Rotational levels of ⁹Be¹⁶O⁻ up to J = 80

For the ²Σ⁺ state of ⁹Be¹⁶O⁻, with electron spin ignored, let ρ = r/(1.378 Å) > 0 be the scaled bond length and z = 1 − 1/ρ. At rotational quantum number J, in cm⁻¹,

H_J = 1.54(−d²/dρ² + J(J + 1)/ρ²) + V, V = 300000z² − 191000z³ − 295000z⁴ − 190000z⁵ + 2800000z⁶.

The constant B = 1.54 belongs to the reduced mass 5.7643 u. V was fitted to CCSD(T)/def2-TZVPPD energies from 1.15 to 1.76 Å (rms error 7 cm⁻¹ about its unrounded minimum) and made to keep a single well outside that range; the rounded numbers define H_J.

Bound the lowest eigenvalue E(J) for J ≤ 80, and the rotational constant B₀ = 1.54⟨1/ρ²⟩ of the J = 0 state. All claims are about this model, not about experiment.

Bounds, including the coefficients of linear ones, the range of B₀'s percentage change and any figure marked "at least", are rounded outwards (lower ones down, upper ones up). Gaps and percentages come from the printed numbers.

By Sturm's theorem V ≥ 231200(z − 0.0003)² − 0.1 for all z < 1. The right side is Kratzer's potential, 231200/ρ² − 462261.3/ρ + 231061.2. Its 1/ρ² term joins the centrifugal one, leaving a Coulomb problem at any J. With g = 231200/1.54 = 150129.870 and n = ½ + √(g + (J + ½)²),

E(J) ≥ 231200·0.9997²·(1 − g/n²) − 0.1.

At J = 0, n = 387.966283 and E ≥ 595; at J = 80, n = 396.239965 and E ≥ 10119. The curve 228000(z + 0.002)² − 4, also under V and with its own g = 148051.948, gives a lower bound β on the next level when n is raised by 1.

Trial functions ρ^p exp(−bρ) have rational moments. For J = 0 take p = 441.5 and b = 440, so that (883 − k)⟨zᵏ⁺¹⟩ = (3 − 2k)⟨zᵏ⟩ + k⟨zᵏ⁻¹⟩ and ⟨z⟩ = 0.00340, ⟨z²⟩ = 0.00113764, ⟨z³⟩ = 6.422×10⁻⁶, ⟨z⁴⟩ = 3.856×10⁻⁶, ⟨z⁵⟩ = 7.29×10⁻⁹ and ⟨z⁶⟩ = 2.19×10⁻⁸. The kinetic energy is 1.54·440²/882 = 338.032 and ⟨V⟩ = 341.292 − 1.227 − 1.138 − 0.001 + 0.061. The sum ε, rounded up below, is an upper bound, and with the variance σ² Temple's lower bound is ε − σ²/(β − ε).

J | Kratzer's bound | p | b | ε | σ² | β | Temple's bound
0 | 595 | 441.5 | 440 | 677.02 | 322 | 1770 | 676.72
20 | 1237 | 439.4 | 437 | 1318.82 | 335 | 2410 | 1318.50
40 | 3082 | 438.2 | 433 | 3167.30 | 344 | 4249 | 3166.97
60 | 6073 | 435.7 | 426 | 6176.57 | 363 | 7229 | 6176.21
80 | 10119 | 431.9 | 416 | 10271.60 | 388 | 11259 | 10271.19

At J = 80 the gap between the bounds, relative to the rotational energy 9595, is 1.6% with Kratzer's curve (200 ms) and 0.0043% with Temple's (60 ms, given β). Mixing in the powers ρ^(p−2) to ρ^(p+2) gives [10271.48678, 10271.48695], or 1.8×10⁻⁶% (3 ms, given β, p and b), and with ρ^(p−4) to ρ^(p+4) the gap is 1.0×10⁻⁷% (5 ms). Those nine functions give 676.93619 ≤ E(0) ≤ 676.93620, 1318.73161 ≤ E(20) ≤ 1318.73162, 3167.20658 ≤ E(40) ≤ 3167.20659, 6176.47066 ≤ E(60) ≤ 6176.47067 and 10271.48692 ≤ E(80) ≤ 10271.48693.

H_J is linear in λ = J(J + 1), so E is a minimum of linear functions and concave in λ. It lies above the chord from λ = 0 to 6480, and below the line given by the J = 0 trial function, whose ⟨1/ρ²⟩ is 880²/(883·882). For all 81 values of J at once,

676.93 + 1.48064λ ≤ E(J) ≤ 677.02 + 1.53129λ.

At J = 40 (λ = 1640) this reads 3105.1796 ≤ E ≤ 3188.3356. The chord loses 62 there, against 85 for Kratzer's curve.

B₀ is the slope at λ = 0, so it lies between the slopes of the chords on either side. The operator is just as well defined for the unphysical λ = ±¼. Thirteen functions give E ≥ 676.55334678 at λ = −¼, E ≤ 676.93619929 at 0 and E ≥ 677.31905080 at ¼, so 1.5314060 ≤ B₀ ≤ 1.5314101. Zero-point motion thus changes the rotational constant of ⁹Be¹⁶O⁻ by −0.5581% to −0.5577%. Dunham's first-order estimate, with ω = 2√(1.54·300000) and a₁ = −191000/300000 − 2, is B + 3B²(1 + a₁)/ω = 1.5314341, too high by at least 2.4×10⁻⁵.

Concavity also makes the rigid rotor E(0) + B₀λ an upper bound. Its certified excess, beside the usual centrifugal estimate (1.54²/300000)λ², is:

J | excess | estimate
20 | [1.3950, 1.3969] | 1.394501
40 | [21.2354, 21.2422] | 21.2622
60 | [105.411, 105.427] | 105.897
80 | [328.960, 328.987] | 331.95

At J = 80 the estimate is too high by at least 2.9.

Gaps and ratios use the printed bounds unless stated. Intermediate decimals and uncertified values are each rounded from full precision.